One electron on the bare nuclei of C₅H₇N (SMILES C#C/C=C\NC)

The 13 nuclei of C₅H₇N are fixed by this idealized Z-matrix, in bohr and degrees:
C1
C2 C1 2.25
C3 C2 2.7 C1 180
C4 C3 2.55 C2 123
N5 C4 2.6 C3 129 C2 0
C6 N5 2.75 C4 124 C3 165
H7 C1 2 C2 180
H8 C3 2.05 C2 117 C4 180
H9 C4 2.05 C3 119 C2 180
H10 N5 1.95 C4 114 C3 10
H11 C6 2.05 N5 110 C4 170
H12 C6 2.05 N5 111 C4 −70
H13 C6 2.05 N5 111 C4 50
One nonrelativistic electron in ℝ³ has H = −½Δ − Σ Zᵢ/rᵢ in atomic units. We enclose the deepest levels of this ion, C₅H₇N⁴³⁺.

Bounds are rounded outwards (lower ones down, upper ones up). Percentages come from the printed numbers.

Near a nucleus Z, the other 12 attract by Φ + U₁ + U₂ + …, where the multipole Uₗ has the angular mean square (Mₗrˡ)²/(2l+1), so M₁ is the field. Its 1s level should be near e = −Z²/2 − Φ. Distances are shown rounded, but all sums use them unrounded.
C1: Φ = 6/2.25 + 6/4.95 + 6/6.69 + 7/7.20 + 6/9.86 + 1/2 + 1/6.16 + 1/8.62 + 1/6.04 + 2×1/10.5 + 1/11.1 ≈ 7.580, so e ≈ −25.580. The fields, 1.2 from C2, 0.25 from H7, 0.24 from C3, 0.13 from N5 and 8 more, combine to M₁ = 1.54; M₂ = 0.734 and M₃ = 0.184.
C2: Φ = 6/2.25 + 6/2.7 + 6/4.61 + 7/5.66 + 6/8.37 + 1/4.25 + 1/4.06 + 1/6.45 + 1/5.02 + 1/9.38 + 1/9.04 + 1/9.43 ≈ 9.301, so e ≈ −27.301. The fields, 1.2 from C1, 0.82 from C3, 0.28 from C4, 0.22 from N5 and 8 more, combine to M₁ = 0.439; M₂ = 0.902 and M₃ = 0.122.
C3: Φ = 6/4.95 + 6/2.7 + 6/2.55 + 7/4.65 + 6/7.13 + 1/6.95 + 1/2.05 + 1/3.97 + 1/5.01 + 1/8.60 + 1/7.74 + 1/7.77 ≈ 9.592, so e ≈ −27.592. The fields, 0.92 from C4, 0.82 from C2, 0.32 from N5, 0.24 from C1 and 8 more, combine to M₁ = 1.16; M₂ = 0.535 and M₃ = 0.264.
C4: Φ = 6/6.69 + 6/4.61 + 6/2.55 + 7/2.6 + 6/4.72 + 1/8.61 + 1/3.99 + 1/2.05 + 1/3.83 + 1/6.37 + 1/5.47 + 1/5.23 ≈ 10.159, so e ≈ −28.159. The fields, 1.0 from N5, 0.92 from C3, 0.28 from C2, 0.27 from C6 and 8 more, combine to M₁ = 1.02; M₂ = 0.639 and M₃ = 0.278.
N5: Φ = 6/7.20 + 6/5.66 + 6/4.65 + 6/2.6 + 6/2.75 + 1/8.83 + 1/6.45 + 1/3.87 + 1/1.95 + 1/3.95 + 2×1/3.98 ≈ 9.469, so e ≈ −33.969. The fields, 0.89 from C4, 0.79 from C6, 0.28 from C3, 0.26 from H10 and 8 more, combine to M₁ = 0.792; M₂ = 0.526 and M₃ = 0.243.
C6: Φ = 6/9.86 + 6/8.37 + 6/7.13 + 6/4.72 + 7/2.75 + 1/11.4 + 1/8.70 + 1/4.95 + 1/4.04 + 3×1/2.05 ≈ 8.099, so e ≈ −26.099. The fields, 0.93 from N5, 0.27 from C4, 0.24 from H11, 0.24 from H12 and 8 more, combine to M₁ = 1.28; M₂ = 0.313 and M₃ = 0.231.

Cutting space into disjoint balls and their exterior, with Neumann conditions, lowers every level. For a nucleus alone in a ball of radius d, the slopes of hydrogen's regular s and p solutions at Zd give floors, in units of Z²: N (d = 0.8) has its first two levels above −0.503×49 and −0.181×49; C (d = 0.9) has its first two levels above −0.504×36 and −0.183×36; H (d = 0.6) has no level under −2.557. In N5's ball the others attract by at most Σ Z/(distance − 0.8) ≈ 6/6.40 + 6/4.86 + 6/3.85 + 6/1.8 + 6/1.95 + 1/8.03 + 1/5.65 + 1/3.07 + 1/1.15 + 1/3.15 + 2×1/3.18, which rounds up to 12.6. The exterior's potential is harmonic, so it is lowest on some ball's surface. For each ball, here are that attraction, the floors under its first two levels, and the floor under the potential on its surface.
ball | others | first | second | surface
C1 | 10.5 | −28.7 | −17.1 | −17.2
C2 | 13.1 | −31.3 | −19.7 | −19.8
C3 | 13.4 | −31.6 | −20.0 | −20.1
C4 | 14.3 | −32.5 | −20.9 | −21.0
N5 | 12.6 | −37.3 | −21.5 | −21.4
C6 | 11.2 | −29.4 | −17.8 | −17.9
H10 (the worst H) | 13.8 | −16.4 | – | −15.5
So at most 6 levels lie under ρ = −21.5, set by N5's second level, and the ground energy is at least −37.3, against −968 for the united atom.

With that count, Temple's lower bound lies about σ²/(−21.5 − e) under the energy of a trial function with variance σ². A plain 1s has σ² ≈ M₁²/Z² + 9M₂²/2Z⁴ + 45M₃²/Z⁶. The factor 1 + Σ Uₗ(1/(lZ²) + r/((l+1)Z)), over l ≤ L, cancels those multipoles and gains about 9M₁²/4Z⁴ + 15M₂²/2Z⁶ + 525M₃²/8Z⁸.
C1: σ² ≈ 1.54²/36 + 0.734²/288 + 0.184²/1037 ≈ 0.068, and with every remainder bounded it is at most 0.069, costing 0.069/4.08 = 0.017. Polarizing gains 0.0041 + 8.7×10⁻⁵ + 1.3×10⁻⁶, and leaves σ² ≤ 0.0029, 0.00031, 0.00023 for L = 1, 2, 3.
C2: σ² ≈ 0.439²/36 + 0.902²/288 + 0.122²/1037 ≈ 0.0082, and with every remainder bounded it is at most 0.0084, costing 0.0084/5.80 = 0.0014. Polarizing gains 0.00033 + 0.00013 + 5.8×10⁻⁷, and leaves σ² ≤ 0.0030, 4.7×10⁻⁵, 3.1×10⁻⁵ for L = 1, 2, 3.
C3: σ² ≈ 1.16²/36 + 0.535²/288 + 0.264²/1037 ≈ 0.038, and with every remainder bounded it is at most 0.039, costing 0.039/6.09 = 0.0064. Polarizing gains 0.0023 + 4.6×10⁻⁵ + 2.7×10⁻⁶, and leaves σ² ≤ 0.0013, 0.00016, 6.0×10⁻⁵ for L = 1, 2, 3.
C4: σ² ≈ 1.02²/36 + 0.639²/288 + 0.278²/1037 ≈ 0.030, and with every remainder bounded it is at most 0.031, costing 0.031/6.66 = 0.0047. Polarizing gains 0.0018 + 6.6×10⁻⁵ + 3.0×10⁻⁶, and leaves σ² ≤ 0.0017, 0.00015, 4.5×10⁻⁵ for L = 1, 2, 3.
N5: σ² ≈ 0.792²/49 + 0.526²/534 + 0.243²/2614 ≈ 0.013, and with every remainder bounded it is at most 0.014, costing 0.014/12.5 = 0.0011. Polarizing gains 0.00059 + 1.8×10⁻⁵ + 6.7×10⁻⁷, and leaves σ² ≤ 0.00058, 3.3×10⁻⁵, 5.2×10⁻⁶ for L = 1, 2, 3.
C6: σ² ≈ 1.28²/36 + 0.313²/288 + 0.231²/1037 ≈ 0.046, and with every remainder bounded it is at most 0.047, costing 0.047/4.60 = 0.010. Polarizing gains 0.0028 + 1.6×10⁻⁵ + 2.1×10⁻⁶, and leaves σ² ≤ 0.00072, 0.00017, 9.6×10⁻⁵ for L = 1, 2, 3.

Lehmann's method treats the 6 functions together: if (H−λ)(H−ρ) is negative on the span of m of them, m levels lie between λ and ρ. Terms between sites are bounded by Cauchy–Schwarz. This and Ritz's upper bounds take 0.9 s of interval arithmetic. The table has each level's enclosure without polarization, its widths before rounding as L grows, and the best enclosure.
level | near | L=0 | widths at L=1, 2, 3 | best | width/Φ
1 | N5 | [−33.9697, −33.9685] | 5×10⁻⁵, 3×10⁻⁶, 4×10⁻⁷ | [−33.9691788, −33.9691783] | 5×10⁻⁶%
2 | C4 | [−28.1635, −28.1588] | 0.0002, 2×10⁻⁵, 9×10⁻⁶ | [−28.160735, −28.160725] | 0.0001%
3 | C3 | [−27.5984, −27.5919] | 0.0002, 3×10⁻⁵, 1×10⁻⁵ | [−27.59435, −27.59433] | 0.0002%
4 | C2 | [−27.3027, −27.3011] | 0.0005, 1×10⁻⁵, 1×10⁻⁵ | [−27.30166, −27.30164] | 0.0002%
5 | C6 | [−26.109, −26.098] | 0.0002, 3×10⁻⁵, 2×10⁻⁵ | [−26.10168, −26.10165] | 0.0004%
6 | C1 | [−25.597, −25.579] | 0.0007, 8×10⁻⁵, 6×10⁻⁵ | [−25.58407, −25.58399] | 0.001%

The C levels spread over at least 2.57, from C4 up to C1. To more digits C1's e is in [−25.5797335, −25.5797334], so level 6 lies between 0.00425 and 0.00434 below it. The balls' −37.3 was 9.8% too low.